H₅⁴⁺ as an irregular planar cluster: a two-sided bound from Temple's inequality, with the next level bounded by Sturmians

An electron moves around these fixed nuclei, with positions (x, y, z) in bohr:
  1: charge 1 at (−0.9, −0.5, 0)
  2: charge 1 at (0, −0.1, 0)
  3: charge 1 at (−0.8, 0.5, 0)
  4: charge 1 at (0.7, 0.5, 0)
  5: charge 1 at (1, −0.4, 0)
E is the ground-state energy. In atomic units, without the constant repulsion between the nuclei, H = −∇²/2 + V, where V is the sum over the nuclei of −(charge)/(distance from the nucleus). Write Δ for ∇².
A variational calculation with many Gaussians gives E ≈ −4.1616 (computed). It guides the search, but the proof does not rely on it. The task is to bound E from both sides, without a basis set. Proved bounds are rounded outwards at each step, and the window comes from the printed bounds.

Let E₁ be the next level among states that are even in z, as the lowest one is. On these states (H − E)(H − E₁) ≥ 0, as no level lies between. For a trial state with mean ⟨H⟩ < E₁ and variance σ² = ⟨H²⟩ − ⟨H⟩², that gives
  ⟨H⟩ − σ²/(E₁ − ⟨H⟩) ≤ E ≤ ⟨H⟩ (Temple's inequality).
E₁ may be replaced by a proved lower bound that is still above ⟨H⟩, but not by a variational estimate, which is too high. So first bound E₁ from below.

Let T = (k² − ∇²)/2. By the Birman–Schwinger principle, H has as many levels below −k²/2 as −kT⁻¹V has eigenvalues above k. For one nucleus of charge Z, that operator's eigenvalues are Z/n, and its eigenfunctions are the Sturmians of shell n, which are hydrogen-like orbitals that all have the exponent k. Keep the shells n ≤ N on each nucleus, and raise its other eigenvalues to Z/(N + 1). In the inner product ⟨f|T|g⟩, that gives
  −kT⁻¹V ≤ C + F,
where the number C is the sum of Z/(N + 1) over the nuclei, and F is the sum of Z(1/n − 1/(N + 1)) times the projection on each shell that is kept. F has finite rank, so its eigenvalues are those of a small matrix of the Sturmians' overlaps. These are polynomials times exponentials, such as (1 + kR) exp(−kR) for two 1s Sturmians a distance R apart. If C plus F's second largest eigenvalue on these states is at most k, then E₁ ≥ −k²/2. Here are the smallest such k, rounded up, as shells are added:
  N | size of the matrix | C | k | F's two largest eigenvalues | −k²/2, rounded down
  1 | 5 | 2.500 | 3.08 | 0.768, 0.572 | −4.75
  2 | 20 | 1.667 | 2.61 | 1.422, 0.934 | −3.41
  3 | 50 | 1.250 | 2.48 | 1.865, 1.229 | −3.08
At k = 2.48, the condition was verified in interval arithmetic, which proves E₁ ≥ −3.08.

Terms that are alike share a coefficient, and are written as sums:
  Σ is over all the nuclei
  Σ_A is over nucleus 1
  Σ_B is over nucleus 2
  Σ_D is over nucleus 4
  Σ_F is over nucleus 5
  Σ_K is over the pair (2, 4), 0.92 apart
  Σ_L is over the pair (4, 5), 0.95 apart
  Σ_M is over the pair (1, 2), 0.98 apart
  Σ_N is over the pair (1, 3), 1.0 apart
  Σ_O is over the pair (2, 3), 1.0 apart
  Σ_P is over the pair (2, 5), 1.0 apart
  Σ_U is over the triple (1, 2, 3)
Inside a sum, a, b and d are the electron's distances from the first, second and third nucleus. So |∇a| = 1 and Δa = 2/a, and c = ∇a·∇b is the cosine of the angle between the directions to the two nuclei. Also r² = x² + y² + z².

Now take ψ = P, with P a combination of Slater-like functions, so that Hψ = VP − ΔP/2. The variance is the mean square of Hψ/ψ − ⟨H⟩, the deviation of the local energy. The tables of regions show where that is large, but do not steer the search. Each round scans a fixed list of functions, with exponents and constants sized from the variational calculation, skipping any that are nearly combinations of those in use. Of the candidates that do not raise ⟨H⟩ too far, it keeps the one that gives the least σ². The others shown are sampled afterwards, favouring a low σ² or ⟨H⟩ but leaving out near-ties with the one kept. These rounds are only computed, and the last state is then treated rigorously.

Using the computed E, draw an exponent at random near 0.9√(−2E), and round it. Start with equal orbitals on all the nuclei, P = Σ(exp(−2.7a)).
Then ⟨H⟩ ≈ −3.82 and σ² ≈ 7.9. Temple's correction is about 7.9/0.74 ≈ 11.

Round 1. The variance comes from these regions:
  region | probability | share of σ² | mean deviation there
  within 0.3 of nucleus 1 | 3% | 19% | 4
  within 0.3 of nucleus 2 | 5% | 12% | 1.8
  within 0.3 of nucleus 3 | 3% | 19% | 4
  within 0.3 of nucleus 4 | 4% | 17% | 3
  within 0.3 of nucleus 5 | 3% | 20% | 4
  in between | 75% | 12% | −0.7
  over 1 from every nucleus | 7% | 1% | −0.8
Some of the candidates have these Laplacians:
  f = Σ_P(exp(−2a − 2b)), Δf = Σ_P((−4/a − 4/b + 8 + 8c) exp(−2a − 2b)).
  f = exp(−2.7√(0.5 + r²)), Δf = (7.29r²/(0.5 + r²) + 2.7r²/((0.5 + r²)√(0.5 + r²)) − 8.1/√(0.5 + r²)) exp(−2.7√(0.5 + r²)).
  f = Σ_K((a + b) exp(−1.35a − 1.35b)), Δf = Σ_K((2/a − 2.7(a + b)/a + 2/b − 2.7(a + b)/b − 5.4(1 + c) + 3.645(1 + c)(a + b)) exp(−1.35a − 1.35b)).
  f = Σ_K(b² exp(−2.7a)), Δf = Σ_K((6 − 5.4b²/a + 7.29b² − 10.8bc) exp(−2.7a)).
  f = Σ_M((a + b) exp(−1.35a − 1.35b)), Δf = Σ_M((2/a − 2.7(a + b)/a + 2/b − 2.7(a + b)/b − 5.4(1 + c) + 3.645(1 + c)(a + b)) exp(−1.35a − 1.35b)).
With the coefficients that minimize σ² for each of the 90 candidates, the results include:
  function | its coefficient | ⟨H⟩ | σ²
  Σ_P(exp(−2a − 2b)) | 5.3 | −3.795 | 7.14
  exp(−2.7√(0.5 + r²)) | 19 | −4.119 | 0.457
  Σ_K((a + b) exp(−1.35a − 1.35b)) | 8.6 | −4.039 | 0.414
  Σ_K(b² exp(−2.7a)) | 1.8 | −3.901 | 5.26
  Σ_M((a + b) exp(−1.35a − 1.35b)) | 9.3 | −3.942 | 0.528
Keep Σ_K((a + b) exp(−1.35a − 1.35b)). Rounded, P = Σ(exp(−2.7a)) + 9 Σ_K((a + b) exp(−1.35a − 1.35b)).
Then ⟨H⟩ ≈ −4.04 and σ² ≈ 0.42. Temple's correction is about 0.42/0.96 ≈ 0.44.

Round 2. The variance comes from these regions:
  region | probability | share of σ² | mean deviation there
  within 0.3 of nucleus 1 | 1% | 7% | 0.4
  within 0.3 of nucleus 2 | 4% | 11% | −0.9
  within 0.3 of nucleus 3 | 1% | 4% | −0.2
  within 0.3 of nucleus 4 | 3% | 6% | −0.1
  within 0.3 of nucleus 5 | 1% | 2% | −0.5
  in between | 75% | 62% | within ±0.05
  over 1 from every nucleus | 15% | 8% | 0.42
Some of the candidates have these Laplacians:
  f = Σ_O(a exp(−2.7b)), Δf = Σ_O((2/a − 5.4a/b + 7.29a − 5.4c) exp(−2.7b)).
  f = Σ_M((a² − b²) exp(−4a)), Δf = Σ_M((−24a + 8b²/a + 16a² − 16b² + 16bc) exp(−4a)).
  f = Σ_K(exp(−1.35a − 1.35b)), Δf = Σ_K((−2.7/a − 2.7/b + 3.645(1 + c)) exp(−1.35a − 1.35b)).
  f = Σ_B(exp(−2.7a)), Δf = Σ_B((7.29 − 5.4/a) exp(−2.7a)).
  f = Σ_A(a² exp(−2.7a)), Δf = Σ_A((6 − 16.2a + 7.29a²) exp(−2.7a)).
With the coefficients that minimize σ² for each of the 89 candidates, the results include:
  function | its coefficient | ⟨H⟩ | σ²
  Σ_O(a exp(−2.7b)) | −0.29 | −4.037 | 0.401
  exp(−2.7√(0.5 + r²)) | 11 | −4.126 | 0.254
  Σ_M((a² − b²) exp(−4a)) | 0.37 | −4.045 | 0.363
  Σ_K(exp(−1.35a − 1.35b)) | 4.9 | −4.039 | 0.288
  Σ_B(exp(−2.7a)) | 0.61 | −4.051 | 0.375
  Σ_U(exp(−0.9a − 0.9b − 0.9d)) | 9.5 | −4.117 | 0.245
  Σ_A(a² exp(−2.7a)) | 1.2 | −4.049 | 0.398
Keep Σ_U(exp(−0.9a − 0.9b − 0.9d)). Rounded, P = Σ(exp(−2.7a)) + 8 Σ_K((a + b) exp(−1.35a − 1.35b)) + 9 Σ_U(exp(−0.9a − 0.9b − 0.9d)).
Then ⟨H⟩ ≈ −4.12 and σ² ≈ 0.25. Temple's correction is about 0.25/1.0 ≈ 0.25.

Round 3. The variance comes from these regions:
  region | probability | share of σ² | mean deviation there
  within 0.3 of nucleus 1 | 2% | 10% | 0.7
  within 0.3 of nucleus 2 | 4% | 13% | −0.6
  within 0.3 of nucleus 3 | 2% | 5% | 0.3
  within 0.3 of nucleus 4 | 2% | 7% | −0.3
  within 0.3 of nucleus 5 | 1% | 2% | −0.5
  in between | 77% | 55% | −0.02
  over 1 from every nucleus | 12% | 8% | 0.28
Some of the candidates have these Laplacians:
  f = Σ_K(exp(−1.35a − 1.35b)/(a + b)), Δf = Σ_K((−2.7/(a(a + b)) − 2.7/(b(a + b)) + 3.645(1 + c)/(a + b) − 2/(a(a + b)²) − 2/(b(a + b)²) + 5.4(1 + c)/(a + b)² + 4(1 + c)/(a + b)³) exp(−1.35a − 1.35b)).
  f = Σ_P((b² − a²) exp(−4b)), Δf = Σ_P((8a²/b − 24b − 16a² + 16ac + 16b²) exp(−4b)).
  f = Σ_L((a − b)² exp(−1.35a − 1.35b)), Δf = Σ_L((4(a − b)/a − 2.7(a − b)²/a − 4(a − b)/b − 2.7(a − b)²/b + 4(1 − c) + 3.645(1 + c)(a − b)²) exp(−1.35a − 1.35b)).
With the coefficients that minimize σ² for each of the 88 candidates, the results include:
  function | its coefficient | ⟨H⟩ | σ²
  Σ_K(exp(−1.35a − 1.35b)/(a + b)) | 3.3 | −4.128 | 0.131
  Σ_K(exp(−1.35a − 1.35b)) | 6.7 | −4.132 | 0.119
  Σ_P((b² − a²) exp(−4b)) | no gain (meaning under about 1%)
  exp(−2.7√(0.5 + r²)) | 9.6 | −4.144 | 0.161
  Σ_L((a − b)² exp(−1.35a − 1.35b)) | no gain
Keep Σ_K(exp(−1.35a − 1.35b)). Rounded, P = Σ(exp(−2.7a)) + 8 Σ_K((a + b) exp(−1.35a − 1.35b)) + 13 Σ_U(exp(−0.9a − 0.9b − 0.9d)) + 7 Σ_K(exp(−1.35a − 1.35b)).
Then ⟨H⟩ ≈ −4.13 and σ² ≈ 0.12. Temple's correction is about 0.12/1.1 ≈ 0.11.

Round 4. The variance comes from these regions:
  region | probability | share of σ² | mean deviation there
  within 0.3 of nucleus 1 | 1% | 7% | 0.5
  within 0.3 of nucleus 2 | 5% | 2% | −0.03
  within 0.3 of nucleus 3 | 2% | 2% | 0.01
  within 0.3 of nucleus 4 | 3% | 8% | 0.5
  within 0.3 of nucleus 5 | 1% | 14% | −1.3
  in between | 78% | 61% | −0.03
  over 1 from every nucleus | 10% | 6% | 0.14
Some of the candidates have these Laplacians:
  f = Σ_B(exp(−2.7a)/(1 + a)), Δf = Σ_B((−5.4/(a(1 + a)) + 7.29/(1 + a) − 2/(a(1 + a)²) + 5.4/(1 + a)² + 2/(1 + a)³) exp(−2.7a)).
  f = Σ_D(a² exp(−10a)), Δf = Σ_D((6 − 60a + 100a²) exp(−10a)).
  f = Σ_L((a + b)² exp(−1.35a − 1.35b)), Δf = Σ_L((4(a + b)/a − 2.7(a + b)²/a + 4(a + b)/b − 2.7(a + b)²/b + 4(1 + c) − 10.8(1 + c)(a + b) + 3.645(1 + c)(a + b)²) exp(−1.35a − 1.35b)).
  f = Σ_M(a² exp(−2.7b)), Δf = Σ_M((6 − 5.4a²/b + 7.29a² − 10.8ac) exp(−2.7b)).
  f = Σ_P(exp(−1.35a − 1.35b)), Δf = Σ_P((−2.7/a − 2.7/b + 3.645(1 + c)) exp(−1.35a − 1.35b)).
With the coefficients that minimize σ² for each of the 87 candidates, the results include:
  function | its coefficient | ⟨H⟩ | σ²
  Σ_B(exp(−2.7a)/(1 + a)) | no gain
  Σ_D(a² exp(−10a)) | no gain
  Σ_L((a + b)² exp(−1.35a − 1.35b)) | −0.54 | −4.133 | 0.112
  Σ_M(a² exp(−2.7b)) | 0.27 | −4.134 | 0.116
  Σ_U((a + b + d) exp(−0.9a − 0.9b − 0.9d)) | 2.8 | −4.134 | 0.0848
  Σ_P(exp(−1.35a − 1.35b)) | 6.9 | −4.151 | 0.0538
Keep Σ_P(exp(−1.35a − 1.35b)). Rounded, P = Σ(exp(−2.7a)) + 9 Σ_K((a + b) exp(−1.35a − 1.35b)) + 16 Σ_U(exp(−0.9a − 0.9b − 0.9d)) + 8 Σ_K(exp(−1.35a − 1.35b)) + 7 Σ_P(exp(−1.35a − 1.35b)).
Then ⟨H⟩ ≈ −4.150 and σ² ≈ 0.054. Temple's correction is about 0.054/1.1 ≈ 0.049.

Round 5. The variance comes from these regions:
  region | probability | share of σ² | mean deviation there
  within 0.3 of nucleus 1 | 1% | 4% | 0.16
  within 0.3 of nucleus 2 | 6% | 11% | 0.18
  within 0.3 of nucleus 3 | 1% | 4% | −0.22
  within 0.3 of nucleus 4 | 3% | 3% | −0.02
  within 0.3 of nucleus 5 | 1% | 2% | −0.23
  in between | 78% | 67% | −0.02
  over 1 from every nucleus | 10% | 9% | 0.09
Some of the candidates have these Laplacians:
  f = Σ_F(a exp(−2.7a)), Δf = Σ_F((2/a − 10.8 + 7.29a) exp(−2.7a)).
  f = Σ_K((b² − a²) exp(−4b)), Δf = Σ_K((8a²/b − 24b − 16a² + 16ac + 16b²) exp(−4b)).
  f = Σ_O(exp(−2a − 2b)), Δf = Σ_O((−4/a − 4/b + 8 + 8c) exp(−2a − 2b)).
With the coefficients that minimize σ² for each of the 86 candidates, the results include:
  function | its coefficient | ⟨H⟩ | σ²
  Σ_F(a exp(−2.7a)) | no gain
  Σ_K((b² − a²) exp(−4b)) | no gain
  Σ_U((a + b + d) exp(−0.9a − 0.9b − 0.9d)) | 2.8 | −4.1552 | 0.0318
  Σ_O(exp(−2a − 2b)) | no gain
  Σ_B(exp(−2.7a)/(1 + a)) | −0.42 | −4.1513 | 0.0477
  Σ_M((a + b) exp(−1.35a − 1.35b)) | 3.2 | −4.1551 | 0.0357
Keep Σ_U((a + b + d) exp(−0.9a − 0.9b − 0.9d)). Rounded, P = Σ(exp(−2.7a)) + 7 Σ_K((a + b) exp(−1.35a − 1.35b)) + 13 Σ_U(exp(−0.9a − 0.9b − 0.9d)) + 7 Σ_K(exp(−1.35a − 1.35b)) + 6 Σ_P(exp(−1.35a − 1.35b)) + 3 Σ_U((a + b + d) exp(−0.9a − 0.9b − 0.9d)).
Then ⟨H⟩ ≈ −4.155 and σ² ≈ 0.033. Temple's correction is about 0.033/1.1 ≈ 0.030.

Round 6. The variance comes from these regions:
  region | probability | share of σ² | mean deviation there
  within 0.3 of nucleus 1 | 1% | 1% | 0.02
  within 0.3 of nucleus 2 | 5% | 5% | 0.01
  within 0.3 of nucleus 3 | 2% | 7% | −0.28
  within 0.3 of nucleus 4 | 2% | 4% | −0.11
  within 0.3 of nucleus 5 | 1% | 4% | −0.24
  in between | 78% | 63% | −0.01
  over 1 from every nucleus | 11% | 16% | 0.18
Some of the candidates have these Laplacians:
  f = Σ_N((a − b)² exp(−1.35a − 1.35b)), Δf = Σ_N((4(a − b)/a − 2.7(a − b)²/a − 4(a − b)/b − 2.7(a − b)²/b + 4(1 − c) + 3.645(1 + c)(a − b)²) exp(−1.35a − 1.35b)).
  f = Σ_O(exp(−2.7b)/(2 + a)), Δf = Σ_O((−5.4/(b(2 + a)) + 7.29/(2 + a) − 2/(a(2 + a)²) + 5.4c/(2 + a)² + 2/(2 + a)³) exp(−2.7b)).
With the coefficients that minimize σ² for each of the 85 candidates, the results include:
  function | its coefficient | ⟨H⟩ | σ²
  Σ_N((a − b)² exp(−1.35a − 1.35b)) | 1.2 | −4.1554 | 0.0281
  Σ_F(a exp(−2.7a)) | 0.42 | −4.1555 | 0.0307
  Σ_O(exp(−2.7b)/(2 + a)) | 1.0 | −4.1554 | 0.0293
  exp(−2.7√(0.5 + r²)) | 5.3 | −4.1573 | 0.0246
  Σ_P(exp(−2a − 2b)) | −8.9 | −4.1573 | 0.0232
Keep Σ_P(exp(−2a − 2b)). Rounded, P = Σ(exp(−2.7a)) + 5 Σ_K((a + b) exp(−1.35a − 1.35b)) + 12 Σ_U(exp(−0.9a − 0.9b − 0.9d)) + 7 Σ_K(exp(−1.35a − 1.35b)) + 12 Σ_P(exp(−1.35a − 1.35b)) + 3 Σ_U((a + b + d) exp(−0.9a − 0.9b − 0.9d)) − 8.9 Σ_P(exp(−2a − 2b)).
Then ⟨H⟩ ≈ −4.157 and σ² ≈ 0.024. Temple's correction is about 0.024/1.1 ≈ 0.022.

Round 7. The variance comes from these regions:
  region | probability | share of σ² | mean deviation there
  within 0.3 of nucleus 1 | 1% | 1% | 0.01
  within 0.3 of nucleus 2 | 5% | 2% | within ±0.005
  within 0.3 of nucleus 3 | 2% | 8% | −0.25
  within 0.3 of nucleus 4 | 2% | 3% | −0.11
  within 0.3 of nucleus 5 | 1% | 5% | −0.19
  in between | 78% | 66% | −0.01
  over 1 from every nucleus | 11% | 15% | 0.15
Some of the candidates have these Laplacians:
  f = y exp(−4√(2 + r²)), Δf = (16r²y/(2 + r²) + 4r²y/((2 + r²)√(2 + r²)) − 20y/√(2 + r²)) exp(−4√(2 + r²)).
  f = y² exp(−2.7√(2 + r²))/(2 + r²), Δf = (2/(2 + r²) − 18.9y²/((2 + r²)√(2 + r²)) − 14y²/(2 + r²)² + 7.29r²y²/(2 + r²)² + 13.5r²y²/((2 + r²)²√(2 + r²)) + 8r²y²/(2 + r²)³) exp(−2.7√(2 + r²)).
With the coefficients that minimize σ² for each of the 84 candidates, the results include:
  function | its coefficient | ⟨H⟩ | σ²
  y exp(−4√(2 + r²)) | no gain
  Σ_L((a + b)² exp(−1.35a − 1.35b)) | −0.57 | −4.1585 | 0.0184
  y² exp(−2.7√(2 + r²))/(2 + r²) | no gain
  exp(−2.7√(0.5 + r²)) | 4.1 | −4.1586 | 0.0191
Keep Σ_L((a + b)² exp(−1.35a − 1.35b)). Rounded, P = Σ(exp(−2.7a)) + 6 Σ_K((a + b) exp(−1.35a − 1.35b)) + 12 Σ_U(exp(−0.9a − 0.9b − 0.9d)) + 7 Σ_K(exp(−1.35a − 1.35b)) + 13 Σ_P(exp(−1.35a − 1.35b)) + 3 Σ_U((a + b + d) exp(−0.9a − 0.9b − 0.9d)) − 10 Σ_P(exp(−2a − 2b)) − 0.6 Σ_L((a + b)² exp(−1.35a − 1.35b)).
Then ⟨H⟩ ≈ −4.158 and σ² ≈ 0.019. Temple's correction is about 0.019/1.1 ≈ 0.017.
In one more round, the best candidate cuts σ² by less than 13%, so stop here.

For the last state kept, integration with interval arithmetic on boxes, with separate bounds at the nuclei and far away, gives −4.1594 ≤ ⟨H⟩ ≤ −4.1570 and σ² ≤ 0.0192. Temple's correction is at most 0.0192/1.07 ≤ 0.0180, which proves −4.1774 ≤ E ≤ −4.1570, a window of 0.020.